Boundary terms in a cluster bound for the Hubbard model on a chain with four-rings and five sites per cell at n = 1

Spin-½ electrons move on an infinite one-dimensional lattice with sites A, B, C, D and E in each cell. Each cell's bonds, with the far end's cell offset in brackets, are of three types:
  α: A–B, A–D
  β: B–C, B–E, C–D, D–E
  γ: E–C(1)
Coordination numbers are 2 for A, and 3 for B, C, D and E.

  H = −Σ_bonds t T_ij + Σ_sites (U/2) q_i²,

with T_ij = Σ_σ (c†_iσ c_jσ + h.c.) and q_i = n_i − 1. Here t = 1 and U = 5. There is n = 1 electron per site, and e is the ground-state energy per site.

Take the cluster A0 B0 C0 D0 E0 C1, with sites numbered 1 to 6 in that order. Sites are named by position, so B1 is site B of cell 1. Which equalities between the means of equivalent operators raise its lower bound on e most, once the weights of H's own terms are optimized?

Bounds are rounded outwards (lower ones down, upper ones up). Gaps and percentages come from the printed numbers.

Averaging a ground state over the lattice's symmetries keeps its energy and gives equivalent terms equal means. The equivalent sites are B ~ D and C ~ E. So if a cluster operator h has the same total coefficient, for each type of term, as one cell of H, then 5e = ⟨h⟩, which is at least the lowest level λ of h over all sectors of particle number and Sᶻ. Particle–hole symmetry makes a chemical potential unnecessary. A cluster's means refer to the lowest state of h, or to a mixture if there are several. The cluster has the bonds α 12 14, β 23 25 34 45, γ 56. Equal weights give
  h = −(T_12 + T_14 + T_23 + T_25 + T_34 + T_45 + T_56) + 2.5(q_1² + q_2² + q_4²) + (5/3)(q_3² + q_5² + q_6²),
and e ≥ −0.67194. The largest sector has 400 states. Some of the means that should agree are (uncertified)
  q_3² 0.144, q_5² 0.232, q_6² 0.177;
  T_23 0.776, T_25 0.512.
The optimized weights round to
  h = −2(T_12 + T_14)/2 − 1.14(T_23 + T_34)/2 − 2.86(T_25 + T_45)/2 − T_56 + 2.5 q_1² + 5(q_2² + q_4²)/2 − 0.16 q_3² + 4.59 q_5² + 0.57 q_6².
With 0, 1, 2, … electrons the lowest levels are about 12.50, 6.36, 1.78, −0.48, −2.32, −3.02, −3.082, −3.02, −2.32, −0.48, 1.78, 6.36, 12.50. The proved minimum gives e ≥ −3.08156/5 ≥ −0.61632.

Upper bounds come from trial states. Uncorrelated sites, filled at random so as to minimize just the on-site terms, have energy 0. A Hartree–Fock state in a doubled cell (local spins up to 0.44, hardly any net spin) gives e ≤ −0.49136. Matrix-product states of bond dimension 16, 40 and 100 give e ≤ −0.55548, −0.55926 and −0.55974. A gap is the distance from a lower bound to −0.55974, relative to the energy 0.55974 gained over the uncorrelated sites.

If operators F and G are equivalent in the lattice, a multiple of F − G may be added to h, and the best one forces ⟨F⟩ = ⟨G⟩. Below, operators are averaged over the permutations generated by (2 4). We write S_i for the spin at i, X_ij = Σ_σ (c†_iσ c_jσ + h.c.)(n_i,−σ − ½), Y_ij = Σ_σ (c†_iσ c_jσ + h.c.)(n_i,−σ − n_j,−σ)² and S_ij = ½ c†_i σ c_j + h.c. (σ being the Pauli matrices). For the five types of operator whose means disagree most, among simple ones on up to three orbitals, imposing just the most violated relation gives
  S_3·S_24 − S_5·S_24, with mean 0.172: e ≥ −0.60945;
  S_2·S_5 − S_2·S_3, with mean 0.098: e ≥ −0.61140;
  S_2·S_13 − S_2·S_15, with mean 0.095: e ≥ −0.61236;
  Y_23 − Y_25, with mean 0.085: e ≥ −0.60854;
  X_31 − X_51, with mean 0.046: e ≥ −0.61295.
Each step below makes such trials and keeps the best, reoptimizing all coefficients. An arrow is a translation, and ~ another symmetry.
step | F | G | their sites | ⟨F⟩, ⟨G⟩ before | both after | lower bound | its rise as a share of the starting gap
1 | Y_23 | Y_25 | B0 C0 ~ B0 E0 | 0.623, 0.538 | 0.575 | −0.60854 | 14%
2 | X_31 | X_51 | C0 A0 ~ E0 A0 | 0.098, 0.078 | 0.085 | −0.60782 | 1.3%
3 | S_1·S_3 | S_1·S_5 | A0 C0 ~ A0 E0 | 0.161, 0.150 | 0.153 | −0.60711 | 1.3%
4 | S_2·S_13 | S_2·S_15 | B0 A0 C0 ~ B0 A0 E0 | 0.050, 0.042 | 0.045 | −0.60707 | 0.1%
5 | S_3·S_24 | S_5·S_24 | C0 B0 D0 ~ E0 B0 D0 | 0.035, 0.029 | 0.032 | −0.60702 | 0.1%
6 | X_35 | X_53 | C0 E0 ~ E0 C0 | 0.014, 0.010 | 0.012 | −0.60699 | 0.1%

At step 2 the largest mismatch, 0.021 between S_2·S_5 and S_2·S_3, would have gained 0.00038, against 0.00072 for the one kept.

Optimizing the weights of H's terms imposes 3 relations and gives −0.61632. Whole families, with P_ij = c†_i↑ c†_i↓ c_j↓ c_j↑ + h.c. and R_kij = c†_k↑ c†_k↓ (c_i↓ c_j↑ + c_j↓ c_i↑) + h.c., add to that:
family | more relations | lower bound | share of that gap closed
+ S_k·S_ij | 3 | −0.60797 | 15%
+ q_k² S_i·S_j | 7 | −0.60802 | 15%
+ Y_ij | 1 | −0.60854 | 14%
+ S_i·S_j | 2 | −0.61031 | 11%
+ X_ij | 3 | −0.61110 | 9.2%
+ q_i² q_j² | 2 | −0.61307 | 5.7%
+ q_k² T_ij | 4 | −0.61418 | 3.8%
+ P_ij | 2 | −0.61504 | 2.3%
+ q_i q_j | 2 | −0.61507 | 2.2%
+ R_kij | 3 | −0.61513 | 2.1%
+ q_k T_ij | 3 | −0.61555 | 1.4%
+ the families on up to two orbitals together | 12 | −0.60691 | 17%
+ the families on up to three orbitals together | 32 | −0.60691 | 17%
The first eight families' largest mismatches at the optimized weights are S_3·S_24 0.136 against S_5·S_24 −0.036; q_2² S_4·S_5 −0.017 against q_2² S_3·S_4 −0.047; Y_23 0.623 against Y_25 0.538; S_2·S_5 −0.224 against S_2·S_3 −0.322; X_31 0.114 against X_51 0.068; q_2² q_3² 0.066 against q_2² q_5² 0.058; q_5² T_12 0.100 against q_3² T_12 0.078; P_23 0.049 against P_25 0.044.
The last row took 0.2 s from a warm start, and the six chosen relations reach 99.1% of its gain over their starting point.

The gap 0.04717 of the best bound splits among the terms of H by the difference of their uncertified means:
term | coefficient per site | mean in the bound | in the best trial state | part of the gap
q_i² on A | 0.5 | 0.0955 | 0.1160 | 0.0103
q_i² on B and D | 1 | 0.1549 | 0.1424 | −0.0125
q_i² on C and E | 1 | 0.1881 | 0.1643 | −0.0238
T_ij on α bonds | −0.4 | 0.6383 | 0.7084 | −0.0280
T_ij on β bonds | −0.8 | 0.6746 | 0.5806 | 0.0752
T_ij on γ bonds | −0.2 | 1.0131 | 0.8830 | 0.0260

Result: −0.60691 ≤ e ≤ −0.55974, a gap of 8.4%. The lower bound comes from adding the families on up to two orbitals together, by a separate certificate that is not shown. The best mean-field energy found, −0.49136, is too high by 0.06838 to 0.11555.